Building Bazley's bound for ¹A₁′ and ³E′ in two electrons on three charges 1/2 (equilateral triangle, R = 2.5 bohr)

Two electrons move in the continuum around fixed point charges: X(1), X(2) and X(3) form an equilateral triangle of side R, where R = 2.5. In atomic units Ĥ = h₁ + h₂ + 1/r₁₂, with h = −∇²/2 − (1/2)/r_X(1) − (1/2)/r_X(2) − (1/2)/r_X(3). Energies omit the Coulomb energy among the centres, 3·(1/4)/2.5 = 0.3. The point group is D3h, with X(1) at (1.44, 0, 0), X(2) at (−0.72, 1.25, 0) and X(3) at (−0.72, −1.25, 0). In each of the sectors ¹A₁′ (totally symmetric) and ³E′ (transforming like x), the levels are E₀ ≤ E₁ ≤ …, with each multiplet counted once. Which configurations carry the lower bound on E₀?

Bounds are rounded outwards (lower ones down, upper ones up). Gaps and percentages come from the printed numbers.

The states of h below −0.054 are counted by the eigenvalues above 1 of its Birman–Schwinger kernel. Expanding that in 1518 Sturmians, with a bound on the rest, shows that eigenvalue number 31 is at most 0.929, so there are only 30: 7×a₁′ + 6×e′ + 4×a₂″ + 3×e″ + a₂′. Gaussian orbitals |i⟩ approximate those, and 2×e′ + e″ + 2×a₁′ + a₂″ more, marked °, allow for correlation. Bounds on their residuals prove h ≥ Σ eᵢ|i⟩⟨i| − 0.054(1 − P), where P projects on all 39. These are the main ones used below, with their radius about the centre of charge and their e:

orbital | √⟨r²⟩ | e
1a₁′ | 2.20 | −0.5646
1e′ | 3.62 | −0.2900
1a₂″ | 4.40 | −0.2359
2a₁′ | 6.20 | −0.1944
2e′ | 7.6 | −0.1312
3e′ | 8.7 | −0.1238
4a₁′ | 12 | −0.0972
4e′ | 15 | −0.0730
5e′ | 13 | −0.0702
6e′ | 16 | −0.0696
8e′° | 7.3 | −0.0088
9a₁′° | 8.1 | 0.0118

Without repulsion a configuration has its bare energy, the sum of its e. A state with an electron outside P is only known to lie above −0.5646 − 0.054 = −0.6186, a ceiling on every bound from these orbitals. Bazley's projection restores part of the repulsion: by Cauchy–Schwarz, 1/r₁₂ is at least the operator that is (Q r₁₂ Q)⁻¹ on a set Q of configurations and 0 elsewhere, so that replacement lowers every level. A bound is set either by an eigenvalue of the matrix inside Q or by something left outside. Q starts from the lowest configuration. Each later step adds the lowest one outside if that holds the bound down, and otherwise the one that gains most at that step. The first few give a certificate: with their bare energies D on a diagonal and a rounded matrix M ≥ Q r₁₂ Q, completing squares in D + M⁻¹ − x leaves as many negative ones as there are eigenvalues below x. That is done with the exact M⁻¹ and shown rounded, without terms under 0.0005, and rounding M and x can leave it a little below the table's row for the same configurations. The conclusions use each table's last row, and not these short certificates.

¹A₁′ has 9·10/2 (a₁′⊗a₁′) + 8·9/2 (e′⊗e′) + 5·6/2 (a₂″⊗a₂″) + 4·5/2 (e″⊗e″) + 1·2/2 (a₂′⊗a₂′) = 107 configurations. From above, 128 correlated Gaussians give −0.7514, which leaves 0.3778 to recover from bare (1a₁′)².

added to Q | its bare energy | bound set by | E₀ ≥ | recovered
(1a₁′)² | −0.5646 − 0.5646 = −1.1292 | Q's matrix | −0.7770 | 93.2%
(1e′)² | −0.2900 − 0.2900 = −0.5800 | Q's matrix | −0.7718 | 94.6%
1a₁′ 9a₁′° | −0.5646 + 0.0118 = −0.5528 | Q's matrix | −0.7694 | 95.2%
(1a₂″)² | −0.2359 − 0.2359 = −0.4718 | Q's matrix | −0.7684 | 95.5%
1e′ 8e′° | −0.2900 − 0.0088 = −0.2988 | Q's matrix | −0.7673 | 95.8%
1e′ 3e′ | −0.2900 − 0.1238 = −0.4138 | Q's matrix | −0.7665 | 96.0%
1a₁′ 4a₁′ | −0.5646 − 0.0972 = −0.6618 | Q's matrix | −0.7657 | 96.2%
all 107 |  | Q's matrix | −0.7588 | 98.0%

For the first three, with x = −0.772:

rows of M | rows of M⁻¹, to four decimals | diagonal of D + M⁻¹ − x
2.85  −0.63  −0.46 | 0.3659  0.0492  0.0256 | 0.0087
−0.63  4.55  0.26 | 0.0492  0.2269  −0.0060 | 0.4189
−0.46  0.26  6.08 | 0.0256  −0.0060  0.1667 | 0.3859

The quadratic form is about 0.419(v₂ + 0.117v₁ − 0.014v₃)² + 0.386(v₃ + 0.068v₁)² + 0.0011v₁². Outside Q nothing is below 1a₁′ 2a₁′ at −0.7590, so E₀ ≥ −0.772, against the table's −0.7694.

³E′ has 9·8 (a₁′⊗e′) + 8·7/2 (e′⊗e′) + 8·1 (e′⊗a₂′) + 5·4 (a₂″⊗e″) + 4·3/2 (e″⊗e″) = 134 configurations. From above, 256 correlated Gaussians give −0.6204, which leaves 0.2342 to recover from bare 1a₁′ 1e′.

added to Q | its bare energy | bound set by | E₀ ≥ | recovered
1a₁′ 1e′ | −0.5646 − 0.2900 = −0.8546 | 1a₁′ 2e′ | −0.6958 | 67.8%
1a₁′ 2e′ | −0.5646 − 0.1312 = −0.6958 | 1a₁′ 3e′ | −0.6884 | 71.0%
1a₁′ 3e′ | −0.5646 − 0.1238 = −0.6884 | 1a₁′ 4e′ | −0.6376 | 92.7%
1a₁′ 4e′ | −0.5646 − 0.0730 = −0.6376 | 1a₁′ 5e′ | −0.6348 | 93.9%
1a₁′ 5e′ | −0.5646 − 0.0702 = −0.6348 | 1a₁′ 6e′ | −0.6342 | 94.1%
1a₁′ 6e′ | −0.5646 − 0.0696 = −0.6342 | Q's matrix | −0.6291 | 96.3%
1e′ 2a₁′ | −0.2900 − 0.1944 = −0.4844 | Q's matrix | −0.6270 | 97.2%
1e′ 9a₁′° | −0.2900 + 0.0118 = −0.2782 | Q's matrix | −0.6265 | 97.4%
1e′ 2e′ | −0.2900 − 0.1312 = −0.4212 | Q's matrix | −0.6259 | 97.7%
all 134 |  | Q's matrix | −0.6220 | 99.3%

For the first five, with x = −0.631:

rows of M | rows of M⁻¹, to four decimals | diagonal of D + M⁻¹ − x
4.34  −0.50  −0.74  −0.19  −0.04 | 0.2359  0.0161  0.0197  0.0058  0.0011 | 0.0123
−0.50  7.33  0.64  −2.15  −0.07 | 0.0161  0.1449  −0.0093  0.0223  0.0004 | 0.0801
−0.74  0.64  8.37  −0.12  −0.22 | 0.0197  −0.0093  0.1220  −0.0001  0.0022 | 0.0646
−0.19  −2.15  −0.12  14.04  0.15 | 0.0058  0.0223  −0.0001  0.0747  −0.0008 | 0.0681
−0.04  −0.07  −0.22  0.15  12.29 | 0.0011  0.0004  0.0022  −0.0008  0.0814 | 0.0776

The quadratic form is about 0.0801(v₂ + 0.201v₁ − 0.116v₃ + 0.279v₄ + 0.005v₅)² + 0.0776(v₅ + 0.014v₁ + 0.029v₃ − 0.011v₄)² + 0.0634(v₃ + 0.340v₁ + 0.039v₄)² + 0.0618(v₄ + 0.008v₁)² + 0.0017v₁². Outside Q nothing is below 1a₁′ 6e′ at −0.6342, so E₀ ≥ −0.6342.

Taking out of the full Q every configuration with an orbital of one symmetry lowers the bounds by:

orbitals | ¹A₁′ | ³E′
a₁′ | 0.3704 (to bare (1a₁′)²) | 0.2326 (to bare 1a₁′ 1e′)
e′ | 0.0089 | 0.2326 (to bare 1a₁′ 1e′)
a₂″ | 0.0032 | 0.0007
e″ | 0.0003 | 0.0007
a₂′ | under 0.0001 | under 0.0001

The full bounds took 12 s. In the vector that attains each (uncertified), the slack comes from the projected repulsion and from replacing h by e. Those two parts reach from the unrounded bound up to that vector's own true energy, and so need not add up to the gap to the Gaussians' upper bound. That gap is also given relative to the ionization energy (the ion's ground energy, from a separate trial function, less this level's upper bound: −0.564 + 0.751 = 0.187 for ¹A₁′, −0.564 + 0.620 = 0.056 for ³E′).

sector | leading weights | true − projected repulsion | ⟨h₁ + h₂⟩ − bare | gap
¹A₁′ | (1a₁′)² 0.874, 1a₁′ 2a₁′ 0.084, (1e′)² 0.020 | 0.3230 − 0.3148 = 0.0082 | 0.0017 | 0.0074 (4.0%)
³E′ | 1a₁′ 1e′ 0.778, 1a₁′ 3e′ 0.136, 1a₁′ 2e′ 0.065 | 0.1928 − 0.1917 = 0.0011 | 0.0009 | 0.0016 (2.9%)